Certified bond orders and charges of thiazole in the Hubbard model

The molecule is C₃H₃NS, with the SMILES c1cscn1. Its five heavy atoms, numbered in that order, have one π orbital each, and the five bonds are 1–2–3–4–5 and 1–5. The Hamiltonian is H = −t Σ hᵢⱼ + Σ εᵢnᵢ + U Σ nᵢ↑nᵢ↓, where hᵢⱼ = Σσ (c†ᵢσ cⱼσ + h.c.) hops along a bond. Here t = 1 and U = 3, so energies are in units of t. The site energy εᵢ is −2.5 on sulfur 3, −0.5 on nitrogen 5, and 0 elsewhere.

Consider the lowest state of this finite lattice model with six π electrons and total spin S = Sᶻ = 0, or the equal mixture if there are several. We bound its expectation values of 12 local operators X, such as h₁₂, n₃, n₄↑n₄↓ and S₁·S₂. A bond's order is ⟨hᵢⱼ⟩/2.

Bounds are rounded outwards (lower ones down, upper ones up). Ratios and percentages come from the printed numbers.

The Hückel levels are −3.234, −1.559, −0.676, 1 and 1.468, so six free electrons close a shell below a gap of 1.676. Atom by atom, the frontier orbitals are (0.48, 0.63, −0.05, −0.53, −0.31) at −0.676 and (0.17, −0.51, 0.34, −0.69, 0.34) at 1. A numerical eigenvector of spin 0 over 100 determinants shows that the lowest singlet has ⟨H⟩ ≤ −5.8891, against −5.3017 for the best determinant found, a correlation energy of 0.5874. So that singlet's ⟨X⟩ lies between the least and greatest values over all moments that obey its ceiling on ⟨H⟩, make ⟨A†B⟩ a positive semidefinite matrix, and have ⟨A†Z⟩ = 0 for Z = Σnᵢ − 6 and the total Sᶻ and S⁺. They are also invariant under spin rotations. A and B run over 1, cᵢσ, nᵢ, nᵢ↑nᵢ↓, cᵢ↑cᵢ↓ and the spins Sᵢ and the families below, together with adjoints, spin-rotated images and i ↔ j.

level | added | moments | ⟨H⟩ ≥ | room under the ceiling | room/correlation energy | seconds for all X
1 | nᵢ↓cᵢ↑ on the 5 atoms | 110 | −6.0907 | 0.2016 | 34% | 0.8
2 | Sᶻᵢcⱼ↑ + S⁻ᵢcⱼ↓ on the 5 bonds; Sᶻᵢcₖ↑ + S⁻ᵢcₖ↓ on the 5 pairs i, k two bonds apart | 320 | −5.9149 | 0.0258 | 4.4% | 2.9
3 | c†ᵢσ cⱼσ′ and cᵢσ cⱼσ′ on the 5 bonds; nᵢcⱼ↑ on the 5 bonds; c†ⱼ↓cᵢ↑cᵢ↓ on the 5 bonds | 710 | −5.8954 | 0.0063 | 1.1% | 15
4 | stationarity conditions, ⟨[H, A†B]⟩ = 0, true of any eigenstate, for A and B of the form cᵢ↑ or nᵢ↓cᵢ↑ | 710 | −5.8949 | 0.0058 | 0.99% | 17

Each end of each interval on ⟨X⟩ has its own verified certificate.

X | free electrons | level 1 | level 2 | level 3 | level 4 | trial state
h₁₂ | 1.621 | [0.72, 1.69] | [1.19, 1.52] | [1.2978, 1.4537] | [1.3542, 1.3996] | 1.3835
h₁₅ | 1.058 | [0.57, 1.55] | [0.83, 1.21] | [0.922, 1.107] | [0.993, 1.043] | 1.014
h₂₃ | 0.792 | [0.40, 1.29] | [0.71, 1.02] | [0.7901, 0.9388] | [0.8519, 0.8773] | 0.8643
h₃₄ | 0.887 | [0.42, 1.30] | [0.75, 1.06] | [0.8316, 0.9807] | [0.8937, 0.9176] | 0.9068
h₄₅ | 1.534 | [0.72, 1.68] | [1.18, 1.50] | [1.281, 1.435] | [1.336, 1.381] | 1.365
h₁₂ − h₂₃ | 0.829 | [−0.37, 1.13] | [0.24, 0.75] | [0.3905, 0.6345] | [0.4885, 0.5358] | 0.5192
n₃ | 1.761 | [1.40, 1.88] | [1.580, 1.756] | [1.6319, 1.7188] | [1.6677, 1.6865] | 1.6772
n₄ | 0.875 | [0.78, 1.31] | [0.932, 1.122] | [0.9793, 1.0723] | [1.0203, 1.0292] | 1.0244
n₃↑n₃↓ | 0.775 | [0.43, 0.89] | [0.598, 0.764] | [0.6477, 0.7289] | [0.6807, 0.6994] | 0.6903
n₄↑n₄↓ | 0.192 | [0.02, 0.35] | [0.105, 0.224] | [0.1342, 0.1931] | [0.1583, 0.1656] | 0.1626
S₁·S₂ | −0.246 | [−0.66, 0.66] | [−0.435, −0.282] | [−0.4026, −0.3290] | [−0.3747, −0.3543] | −0.3670
S₂·S₃ | −0.059 | [−0.49, 0.49] | [−0.150, −0.052] | [−0.1161, −0.0698] | [−0.0987, −0.0849] | −0.0914

Level 2 proves that bond 1–2 has a higher order than 2–3 and that the interaction lowers ⟨S₁·S₂⟩. Level 4 proves that the interaction lowers ⟨n₄↑n₄↓⟩ and that atom 4 has a negative π charge. Subtracting level 4's intervals of h₁₂ and h₂₃ would give [0.4769, 0.5477], 1.50 times as wide as bounding the difference itself. Stationarity narrows the intervals by 70% for S₂·S₃ up to 90% for n₄.

A worse trial state raises the ceiling. At level 3 the interval for h₂₃ then grows like this:

ceiling raised by | room | interval | width/√room
0 | 0.0063 | [0.7901, 0.9388] | 1.9
0.006 | 0.0123 | [0.7596, 0.9678] | 1.9
0.02 | 0.0263 | [0.7094, 1.0144] | 1.9
0.09 | 0.0963 | [0.5604, 1.1460] | 1.9

From the first row to the third, the width goes as the room to the power 0.50, near the ½ expected if the least energy at fixed ⟨X⟩ is quadratic in ⟨X⟩.